Anticommutation bounds for Ising bonds with mixed axes on a sawtooth chain of 4 triangles

With Pauli matrices X, Y, Z on 9 sites, H is the sum of
3XᵢXⱼ on i–j = 1–2, 1–3, 2–3, 3–5, 4–5, 5–6, 5–7, 7–8, 7–9, 8–9
ZᵢZⱼ on i–j = 3–4, 6–7
Bound its lowest eigenvalue E₀.

Bounds, including those on the stars' eigenvalues, are rounded outwards (lower ones down, upper ones up). Percentages come from the printed bounds.

The 12 terms alone give E₀ ≥ −10×3 − 2×1 = −32. If strings P anticommute in pairs, (Σ cP)² = Σ c². Split H into such groups, and add up their minima:
  3X₁X₃ + Z₃Z₄ ≥ −√10
  3X₅X₆ + Z₆Z₇ ≥ −√10
  the 8 terms left, one by one, ≥ −24
So E₀ ≥ −8×3 − 2×√10 ≥ −30.325.

Halving some terms between two groups does better:
  3X₁X₃ + 0.5Z₃Z₄ ≥ −√9.25
  3X₂X₃ + 0.5Z₃Z₄ ≥ −√9.25
  3X₅X₆ + 0.5Z₆Z₇ ≥ −√9.25
  3X₇X₉ + 0.5Z₆Z₇ ≥ −√9.25
  the 6 terms left, one by one, ≥ −18
So E₀ ≥ −6×3 − 4×√9.25 ≥ −30.166.

Or split H into stars, each with half of each of one site's bonds. Their lowest eigenvalues are at least −3 for {1,2,8,9}, −4.528 for {3,7}, −1.582 for {4,6} and −6 for {5}, so E₀ ≥ −30.22.

From above, take a stabilizer state with X₁X₂ = X₂X₃ = X₃X₅ = X₄X₅ = X₅X₆ = X₅X₇ = X₇X₈ = X₈X₉ = −1. Then X₁X₃ = X₁X₂·X₂X₃ = +1 (frustrated) and X₇X₉ = X₇X₈·X₈X₉ = +1 (frustrated). The other 2 terms average 0, as each anticommutes with one of these (Z₃Z₄ with X₂X₃, Z₆Z₇ with X₅X₆). So E₀ ≤ −8×3 + 2×3 = −18.

Diagonalization certifies −18.16553 ≤ E₀ ≤ −18.16552. Relative to that upper bound, the groups are 66% off, the stars 66% and the stabilizer state 0.91%. A moment bound minimizes ⟨H⟩ requiring only ⟨O†O⟩ ≥ 0, for O in the span of 1 and:
  the 27 single Paulis (15 moments after symmetry): E₀ ≥ −23.001, 27% off
  the 12 terms, knowing only which anticommute (Lovász): E₀ ≥ −30.084, 66% off
  the terms, with their true products (26 moments): E₀ ≥ −18.16553, <0.001% off
  + all strings on a site or bond (51 moments): E₀ ≥ −18.16553, <0.001% off
  + products of touching terms (71 moments): E₀ ≥ −18.16553, <0.001% off
  + products of any two terms (126 moments, 0.2 s): E₀ ≥ −18.16553, <0.001% off

Uncertified means of each type of term:
term | Lovász | last relaxation | a ground state
XX | −0.998 | −0.594 | −0.594
ZZ | −0.083 | −0.164 | −0.164